Frustrating spins 1/2 on a triangular orthobicupola

All 12 sites have spin s = 1/2. H = Σ J Sᵢ·Sⱼ over 24 bonds:
J = 1 on 1–2, 1–6, 1–7, 1–10, 2–3, 3–4, 3–8, 3–11, 4–5, 5–6, 5–9, 5–12
J = x on 2–7, 2–10, 4–8, 4–11, 6–9, 6–12, 7–8, 7–9, 8–9, 10–11, 10–12, 11–12
As x rises from 0, bound the first point x* at which the ground state's total spin changes.

Bounds are rounded outwards (lower ones down, upper ones up), and the intercepts and slopes of the states' lines are rounded up. Percentages come from the printed bounds.

Write H = A + xB. For x ≤ 0, Lieb–Mattis applies to the sublattices {1,3,5} and {2,4,6…12}, of spins 3×1/2 = 3/2 and 9×1/2 = 9/2, so S = 3. Let E be the lowest energy with S = 3, and F that of the other 6 sectors. Certified diagonalization (<0.1 s) gives, at x = 0:
S | multiplets | energy ≥ | slope ⟨B⟩ ≤
0 | 132 | −3.816 | −0.179
1 | 297 | −3.925 | −0.132
2 | 275 | −4.174 | 0.817
3 | 154 | −4.404 | 2.629
4 | 54 | −2.288 | 2.804
5 | 11 | 0.219 | 2.917
6 | 1 | 2.999 | 3.001

Split B into solvable pieces, with S(…) summing spins:
  S₂·S(7,10) ≥ −(1/2)×(1 + 1) = −1; likewise S₄·S(8,11) and S₆·S(9,12)
  0.5 S(7,8,9)² ≥ 0.5×(1/2)×(3/2) = 0.375; likewise S(10,11,12)²
Subtract the squares' s(s+1) terms, 3×0.75 = 2.25. So B ≥ −3×1 + 2×0.375 − 2.25 = −4.5. By Weyl, F ≥ −4.174 − 4.5x while E's state at x = 0 gives E ≤ −4.403 + 2.629x, so x* ≥ 0.229/7.129 ≥ 0.0321.

E and F are concave, so they lie above their chords and below their states' lines ⟨A⟩ + x⟨B⟩. The spin holds while one of E's lines is under F's chords, and has changed once one of F's lines is under E's chords. A coarse scan first finds the spin changed at x = 0.5, so start there.
x = 0.5: E ≥ −3.2 with line −4.216 + 2.036x, and F ≥ −4.802 (S = 0) with line −3.237 − 3.127x.
  −4.403 + 2.629x minus F's chord is −0.229 at 0 and 1.7135 at 0.5, so x* ≥ 0.5×0.229/1.9425 ≥ 0.058.
  S = 2's line from x = 0, −4.173 + 0.817x, minus E's chord is 0.231 at 0 and −0.5645 at 0.5, so x* ≤ 0.5×0.231/0.7955 ≤ 0.146.
x = 0.1: E ≥ −4.144 with line −4.4 + 2.57x, and F ≥ −4.105 (S = 2) with line −4.16 + 0.57x.
  [0, 0.1] is safe: at worst, at 0.1, −4.143 < −4.105.
  −4.4 + 2.57x minus F's chord is −0.038 at 0.1 and 1.687 at 0.5, so x* ≥ 0.1 + 0.4×0.038/1.725 ≥ 0.108.
  −4.16 + 0.57x minus E's chord is 0.041 at 0.1 and −0.675 at 0.5, so x* ≤ 0.1 + 0.4×0.041/0.716 ≤ 0.123.
x = 0.13: E ≥ −4.0672 with line −4.3984 + 2.549x, and F ≥ −4.0881 (S = 2) with line −4.153 + 0.5001x.
  −4.3984 + 2.549x minus F's chord is −0.0385 at 0.1 and 0.02107 at 0.13, so x* ≥ 0.1 + 0.03×0.0385/0.05957 ≥ 0.1193.
  −4.153 + 0.5001x minus E's chord is 0.04101 at 0.1 and −0.020787 at 0.13, so x* ≤ 0.1 + 0.03×0.04101/0.061797 ≤ 0.1200.
x = 0.1196: E ≥ −4.0937 with line −4.3994 + 2.5564x, and F ≥ −4.0934 (S = 2) with line −4.1559 + 0.5237x.
  [0.1, 0.1196] is safe: at worst, at 0.1196, −4.0936 < −4.0934.
  −4.3994 + 2.5564x minus F's chord is −0.00025456 at 0.1196 and 0.021032 at 0.13, so x* ≥ 0.1196 + 0.0104×0.00025456/0.02128656 ≥ 0.1197.
  −4.1559 + 0.5237x minus E's chord is 0.00043452 at 0.1196 and −0.020619 at 0.13, so x* ≤ 0.1196 + 0.0104×0.00043452/0.02105352 ≤ 0.1199.

So 0.1197 ≤ x* ≤ 0.1199. The width is 0.17% of the lower end, and Weyl's bound reached 27% of that end. To first order in x, S = 2 would cross at (−4.174 + 4.404)/(2.629 − 0.817) ≈ 0.127. Classical spins start to cant near 0.110. Further diagonalization finds a ground state with S = 2 at x = 0.121; S = 0 at x = 0.5, 1, 1.5, 2, 3, 5 and 10.